Coupled SiH₃ and SiD₃ tops in disilathiane

In disilathiane (SMILES [SiH3]S[SiH3]), top 1 is a SiH₃ on S and top 2 a SiD₃ on S. Let φᵢ be top i's angle from the potential's minimum, right-handed about the bond that points out to it. With pᵢ = −i∂/∂φᵢ, yᵢ = 1 − cos 3φᵢ and sᵢ = sin 3φᵢ, the model on the torus is, in cm⁻¹,

H = 3.08p₁² + 1.68p₂² − 0.38p₁p₂ + 87y₁ + 87y₂ + 79y₁y₂ − 59s₁s₂.

The potential was fitted to MP2/def2-TZVP energies of relaxed structures (rms error 4 cm⁻¹), and the kinetic terms come from the moments of inertia; the rounded numbers define H. Each pᵢ is conserved modulo 3. Let E(σ₁,σ₂) be the lowest level with pᵢ ≡ σᵢ, and bound E(0,0), E(1,0), E(0,1), E(1,1) and E(1,−1) well enough to order them. All claims are about this model, not about experiment.

Bounds, including derived ones and the separated tops' levels, are rounded outwards (lower ones down, upper ones up), unless marked ≈. The percentage comes from the printed numbers.

First separate the tops, using −0.38p₁p₂ ≥ −0.19(p₁² + p₂²), 79y₁y₂ ≥ 0 and −59s₁s₂ ≥ −29.5(s₁² + s₂²). Then H ≥ h₁ + h₂, with h₁ = 2.89p₁² + 87y₁ − 29.5s₁² and h₂ = 1.49p₂² + 87y₂ − 29.5s₂². Plane waves with a bounded tail give their two lowest levels from below: h₁ has 22.853 and 72.168 for σ = 0, and 22.878 and 71.746 for σ = ±1; h₂ has 16.008 and 50.495 for σ = 0, and 16.008 and 50.483 for σ = ±1. The sum of the two tops' lowest levels bounds a sector's lowest level. The smaller sum with one top excited, β, bounds its next level.

sector | separable bound | β
(0,0) | 38.861 | 73.348
(1,0) | 38.886 | 73.373
(0,1) | 38.861 | 73.336
(1,1) | 38.886 | 73.361
(1,−1) | 38.886 | 73.361

Against the upper bound E(0,0) ≤ 58.4347518 found below, this is 19.6 too low (34% of E(0,0), in 400 ms), whereas the product state closest to the last Ritz vector below gives E(0,0) ≤ 59.8, 1.4 higher. Switching on one coupling at a time (uncertified), −0.38p₁p₂ moves the level by −0.046 and leaves a slack of 2.3; 79y₁y₂ moves the level by 2.1 and leaves a slack of 2.1; −59s₁s₂ moves the level by −2.2 and leaves a slack of 15.

In waves with pᵢ = σᵢ + 3kᵢ, the diagonal is the kinetic energy plus 253, and the elements for a step in (p₁, p₂) are −83 for ±(3, 0), −83 for ±(0, 3), 34.5 for ±(3, 3) and 5 for ±(3, −3). Keep |kᵢ| ≤ M. The Ritz vector's mean and variance, evaluated exactly, go into Temple's inequality with β. In the table it first beats the separable bound at M = 3, where it is 58.482 − 17.494/(73.348 − 58.482) ≈ 57.31 for E(0,0). Differences between sectors are taken before the levels' bounds are rounded.

M | E(0,0) | E(1,0) − E(0,0) | E(0,1) − E(0,0) | E(1,1) − E(1,−1) | time
1 | no bound | no bound | no bound | no bound | 9 ms
2 | [37, 60] | [−26, 23] | [−26, 24] | [−30, 31] | 20 ms
3 | [57.3, 58.5] | [−1.4, 1.2] | [−1.7, 1.3] | [−1.9, 1.9] | 40 ms
4 | [58.401, 58.436] | [−0.022, 0.051] | [−0.060, 0.036] | [−0.07, 0.07] | 60 ms
5 | [58.43416, 58.43477] | [0.0149, 0.0162] | [−0.0010, 0.0010] | [−0.0013, 0.0013] | 70 ms
6 | [58.4347449, 58.4347520] | [0.015514, 0.015528] | [0.000283, 0.000308] | [−1.7×10⁻⁵, 1.6×10⁻⁵] | 80 ms
7 | [58.4347517, 58.4347518] | [0.015520, 0.015522] | [0.00029993, 0.00030015] | [−3.7×10⁻⁷, −0.7×10⁻⁷] | 100 ms
8 | [58.4347517, 58.4347518] | [0.015520, 0.015521] | [0.00030008, 0.00030009] | [−2.196×10⁻⁷, −2.176×10⁻⁷] | 200 ms
9 | [58.4347517, 58.4347518] | [0.015520, 0.015521] | [0.00030008, 0.00030009] | [−2.1859×10⁻⁷, −2.1858×10⁻⁷] | 300 ms

The sign of E(1,0) − E(0,0) is fixed at M = 5, the sign of E(0,1) − E(0,0) is fixed at M = 6 and the sign of E(1,1) − E(1,−1) is fixed at M = 7. The last row's bounds also put E(1,0) − E(0,1) in [0.015220, 0.015221] and E(1,1) − E(1,0) in [0.00030026, 0.00030027], so the order in disilathiane is E(0,0) < E(0,1) < E(1,0) < E(1,1) < E(1,−1). The splitting E(1,0) − E(0,0) is 465.27 to 465.31 MHz. For independent tops the splittings would add; here the mean of E(1,±1) departs from that by an amount in [2.92×10⁻⁷, 2.93×10⁻⁷]. Alone, and uncertified, −0.38p₁p₂ would make E(1,1) − E(1,−1) equal to −6.3×10⁻⁷, and −59s₁s₂ to 1.1×10⁻⁷.

Gaps and ratios use the printed bounds unless stated. Intermediate decimals and uncertified values are each rounded from full precision. The conclusions use the row M = 9.